Josephson array at offset charge 1/2 on the trellis lattice: moment bootstrap

On the infinite trellis lattice (the 3.3.3.4.4 tiling, of ladders joined by zigzag bonds), each site has a phase θ and an integer charge n = −i∂/∂θ. A site has 2 leg bonds, 1 rung bond and 2 zigzag bonds. With ν = n − 1/2 and θ_ij = θ_i − θ_j,
H = ½ Σ ν_i² − 0.05 Σ_leg cos θ_ij − 0.05 Σ_rung cos θ_ij − 0.05 Σ_zigzag cos θ_ij.
Bound the ground-state energy per site, e.

Bounds and proved ranges are rounded outwards (lower ends down, upper ends up). Gaps come from the rounded bounds.

A first lower bound is an uncertainty relation. Let C + iS = 0.05 Σ_leg exp i(θ − θ_j) + 0.05 exp i(θ − θ_rung) + 0.05 Σ_zigzag exp i(θ − θ_j) around a site, so that C² + S² ≤ 1/16. For A = ν − i(0.9)S, A†A ≥ 0 reads ν² ≥ 0.9C − 0.81S². A site's energy is at least ½ν² − ½C ≥ 0.405C² − 0.05C − 0.0253125, so e ≥ −0.027. Using instead ν² ≥ 1/4 and C ≤ 1/4 gives 0.

Trial states give the upper bounds 0.0897 from a mean-field product with ⟨n⟩ = 0.50 and |⟨exp iθ⟩| = 0.56; 0.0882 from a product of clusters of 4 sites.

The bootstrap works with the moments of a large periodic lattice's ground state, which stays a ground state when averaged over the space group, complex conjugation, the global phase and (θ, ν) → (−θ, −ν). Let 1 be a neighbour of site 0 across a leg bond, 2 be a neighbour across a rung bond and 3 be a neighbour across a zigzag bond, with a prime for another such neighbour, and average over the choices. Products are Weyl-ordered. Then
e = ½⟨ν²⟩ − 0.05⟨cos(θ₀ − θ₁)⟩ − 0.025⟨cos(θ₀ − θ₂)⟩ − 0.05⟨cos(θ₀ − θ₃)⟩.
Minimizing this under constraints that the ground state obeys gives a lower bound. For any operators O, the matrix ⟨O†O′⟩ is positive (positivity), and ⟨[H, O]⟩ = 0 (stationarity). As no O can lower the energy, the matrix G(O, O′) = ½⟨O†[H, O′] + O′†[H, O]⟩ is positive too (stability). For example,
⟨[H, ν₀ exp i(θ₀ − θ₁)]⟩ = −0.025 − 0.025⟨cos(θ₁ − θ₁′)⟩ − 0.025⟨cos(θ₁ − θ₂)⟩ − 0.05⟨cos(θ₁ − θ₃)⟩ − ⟨ν₀ν₁ cos(θ₀ − θ₁)⟩ + ⟨ν₀² cos(θ₀ − θ₁)⟩ + 0.025⟨cos(2θ₀ − 2θ₁)⟩ + 0.025⟨cos(2θ₀ − θ₁ − θ₁′)⟩ + 0.025⟨cos(2θ₀ − θ₁ − θ₂)⟩ + 0.05⟨cos(2θ₀ − θ₁ − θ₃)⟩ = 0
⟨[H, ν₀ exp i(θ₀ − θ₂)]⟩ = −0.025 − 0.05⟨cos(θ₁ − θ₂)⟩ − 0.05⟨cos(θ₂ − θ₃)⟩ − ⟨ν₀ν₂ cos(θ₀ − θ₂)⟩ + ⟨ν₀² cos(θ₀ − θ₂)⟩ + 0.025⟨cos(2θ₀ − 2θ₂)⟩ + 0.05⟨cos(2θ₀ − θ₁ − θ₂)⟩ + 0.05⟨cos(2θ₀ − θ₂ − θ₃)⟩ = 0
G(ν, ν) = 0.05⟨cos(θ₀ − θ₁)⟩ + 0.025⟨cos(θ₀ − θ₂)⟩ + 0.05⟨cos(θ₀ − θ₃)⟩
G(exp(iθ), exp(iθ)) = 1/2
G(ν exp(iθ), ν exp(iθ)) = 1/8 + (3/2)⟨ν²⟩ + 0.05⟨cos(θ₀ − θ₁)⟩ + 0.025⟨cos(θ₀ − θ₂)⟩ + 0.05⟨cos(θ₀ − θ₃)⟩
G(exp(iθ), ν exp(iθ)) = 1/4 + ⟨ν²⟩

The first rung is positivity for the operators 1, ν₀, and ν_j and exp ±iθ_0j for the 5 neighbours j of site 0. Later rungs add stationarity and stability, which grow with the moments in use, and these groups of operators (not counting any that the first rung has):
phases (16 operators): exp iθ within two steps
far (44 operators): ν and exp iθ_ij on bonds with an end within one step
two-step (40 operators): exp iθ_ik for two-step paths ijk that contain site 0
doubles (70 operators): exp 2iθ_ij on bonds at site 0, and exp ±i(θ_ji + θ_jk) for paths ijk that contain site 0
kicks (32 operators): exp iθ_i times 1, ν_i, ν_j or exp iθ_ij on the same bonds
currents (20 operators): ν_i exp ±iθ_ij there
integers: ⟨O†N(N − 1)O′⟩ is positive for phase factors O, as N = n₀ or n₀ + n_j is a whole number
Each dual certificate is checked in interval arithmetic. Its residual is controlled by a priori bounds from ⟨ν²⟩ ≤ 0.51, which holds because e is at most the energy of n = 0.

Each row keeps the earlier constraints. Where there was a choice, the first column shows the gap that each candidate would leave, and the best was taken. Gaps to 0.0882 are relative to the best trial state's gain over the state n = 0, which is 1/8 − 0.0882 = 0.0368.
gap if added | added | moments | largest matrix | e ≥ | gap | seconds (other candidates excluded)
– | first rung | 24 | 17 | −0.0148 | 280% | 0.02
phases 280%, far 277%, two-step 264%, doubles 261%, kicks 252%, currents 252%, integers 104%, stationarity 280%, stability 280% | integers | 177 | 17 | 0.0501 | 104% | 0.04
phases 104%, far 98%, two-step 91%, doubles 79%, kicks 40%, currents 45%, stationarity 104%, stability 104% | kicks | 212 | 32 | 0.0735 | 40% | 0.09
phases 32%, far 40%, two-step 39%, doubles 40%, currents 34%, stationarity 38%, stability 40% | phases | 257 | 42 | 0.0764 | 32% | 0.1
far 32%, two-step 32%, doubles 32%, currents 25%, stationarity 32%, stability 32% | currents | 263 | 42 | 0.0791 | 25% | 0.07
far 25%, two-step 24%, doubles 24%, stationarity 25%, stability 25% | two-step | 922 | 77 | 0.0793 | 24% | 0.6
far 24%, doubles 23%, stationarity 24%, stability 24% | doubles | 1606 | 147 | 0.0796 | 23% | 3
far 23%, stationarity 23%, stability 23% | far | 2011 | 185 | 0.0798 | 23% | 5
stationarity 22%, stability 23% | stationarity | 2011 | 185 | 0.0800 | 22% | 7
– | stability | 2973 | 185 | 0.0801 | 22% | 30
The last rung has 183 stationarity equations. Its gap is 249% without integers, 25% without currents, 23% without two-step, 23% without far, 23% without doubles, 23% without stationarity and still 22% without any one of stability, kicks or phases.

Some optimal moments of the first and last rungs follow. They are uncertified, and quantities at an optimum use their unrounded values. Extremizing a moment on the last rung, with the energy held below the best trial state's, proves a range for it. A dash marks a first-rung moment that isn't in e, or a range that wasn't calculated.
moment | first rung | last rung | proved range
⟨ν²⟩ | 0.029 | 0.258 | 0.251 to 0.281
⟨cos(θ₀ − θ₁)⟩ | 0.23 | 0.39 | 0.21 to 0.45
⟨cos(θ₀ − θ₂)⟩ | 0.25 | 0.39 | 0.01 to 0.49
⟨cos(θ₀ − θ₃)⟩ | 0.225 | 0.390 | –
⟨ν₀ν₁⟩ | – | −0.036 | –
⟨cos(2θ₀ − 2θ₁)⟩ | – | −0.004 | –
At the last optimum, G(exp(iθ), ν exp(iθ))² ≤ G(exp(iθ), exp(iθ)) G(ν exp(iθ), ν exp(iθ)) reads 0.508² ≤ 0.500 × 0.560. In all, 0.0801 ≤ e ≤ 0.0882.

With integers, kicks, phases, currents and two-step added, at other Josephson couplings:
factor | e ≥ | trial state's e | ⟨ν²⟩
1/4 | 0.1143 | 0.1167 | 0.2499 to 0.2582
1/2 | 0.1032 | 0.1078 | 0.249 to 0.270
2 | 0.024 | 0.043 | 0.24 to 0.38
4 | −0.105 | −0.071 | 0.25 to 0.54